Gap of a frustration-free condensate with 6 modes

N bosons with annihilators a, b, c, d, e, f have the Hamiltonian H/N, where H = 2B₁†B₁ + B₂†B₂ + B₃†B₃ and
B₁ = ae − bd
B₂ = af − cd
B₃ = bf − ce
Bound the least nonzero level Δ as N → ∞.

H is a sum of positive terms hᵢⱼ, one for each pair of particles. On monomials in the creation operators it acts by differentiation, and is an integer matrix. It conserves n(b) + n(c) − n(d), n(b) + n(e) and n(c) + n(f). Two particles: H = [[2,−2], [−2,2]] on ae,bd; H = [[1,−1], [−1,1]] on af,cd; H = [[1,−1], [−1,1]] on bf,ce; and H = 0 on any other pair. So a pair term has norm 4.

Upper bounds. A condensate φ on which every B vanishes has zero energy. Move one boson to an eigenvector of the weighted sum of ∇B∇Bᵀ/|φ|². That state is an eigenstate of H/N up to an error of order 1/√N, so each nonzero eigenvalue x is at least Δ. For example, by amplitudes a:b:c:d:e:f,
1:0:0:0:0:0 has [[0,0,0,0,0,0], [0,0,0,0,0,0], [0,0,0,0,0,0], [0,0,0,0,0,0], [0,0,0,0,2,0], [0,0,0,0,0,1]], x⁴(x − 1)(x − 2) = 0, so Δ ≤ 1.
0:1:0:0:0:0 has [[0,0,0,0,0,0], [0,0,0,0,0,0], [0,0,0,0,0,0], [0,0,0,2,0,0], [0,0,0,0,0,0], [0,0,0,0,0,1]], x⁴(x − 1)(x − 2) = 0, so Δ ≤ 1.
0:0:1:0:0:0 has [[0,0,0,0,0,0], [0,0,0,0,0,0], [0,0,0,0,0,0], [0,0,0,1,0,0], [0,0,0,0,1,0], [0,0,0,0,0,0]], x⁴(x − 1)² = 0, so Δ ≤ 1.
0:0:0:1:0:0 has [[0,0,0,0,0,0], [0,2,0,0,0,0], [0,0,1,0,0,0], [0,0,0,0,0,0], [0,0,0,0,0,0], [0,0,0,0,0,0]], x⁴(x − 1)(x − 2) = 0, so Δ ≤ 1.
0:0:0:0:1:0 has [[2,0,0,0,0,0], [0,0,0,0,0,0], [0,0,1,0,0,0], [0,0,0,0,0,0], [0,0,0,0,0,0], [0,0,0,0,0,0]], x⁴(x − 1)(x − 2) = 0, so Δ ≤ 1.
0:0:0:0:0:1 has [[1,0,0,0,0,0], [0,1,0,0,0,0], [0,0,0,0,0,0], [0,0,0,0,0,0], [0,0,0,0,0,0], [0,0,0,0,0,0]], x⁴(x − 1)² = 0, so Δ ≤ 1.

Lower bounds. H² sums products of pair terms that coincide (≥ 0), share one particle (T) or are disjoint (R ≥ 0). If T + tR ≥ κH for n particles and some fixed t, averaging over the n-subsets of N particles gives T + tR(n − 3)/(N − 3) ≥ κH(N − 2)/(n − 2). For large N the left side is at most H², so Δ ≥ κ/(n − 2). For n = 3, κ is the least generalized eigenvalue away from the zero mode. On the classes of connected states on which H acts, leaving out repeated spectra:
a²e,abd: H = [[4,−2], [−4,2]], T = [[8,−4], [−8,4]], κ = 2
a²f,acd: H = [[2,−1], [−2,1]], T = [[2,−1], [−2,1]], κ = 1
abf,ace,bcd: H = [[2,−1,−1], [−1,3,−2], [−1,−2,3]], T = [[2,−1,−1], [−1,4,−3], [−1,−3,4]], (κ − 1)(5κ − 7) = 0, κ = 1
So Δ ≥ 1.

Lower bounds on Δ as n grows. Knabe's version uses only the n-particle gap ε and the pair term's norm, and the other columns are κ/(n − 2):
n | largest matrix | gap ε of H ≥ | Knabe (ε − 4)/(n − 2) | t = 0 | t = 1 | t = 100 | seconds
3 | 3 | 3 | none | 1 | 1 | 1 | 0.1
4 | 4 | 4 | none | 1 | 1 | 1 | 0.2
5 | 5 | 5 | 1/3 | 1 | 1 | 1 | 0.5
7 | 8 | 7 | 3/5 | 1 | 1 | 1 | 1
10 | 14 | 10 | 3/4 | 1 | 1 | 1 | 4

So Δ = 1 exactly. A worst state (uncertified) at n = 10, t = 100 has mean composition 89:≈0:1:1:≈0:9%, against 100:0:0:0:0:0% for the nearest tied best condensate above.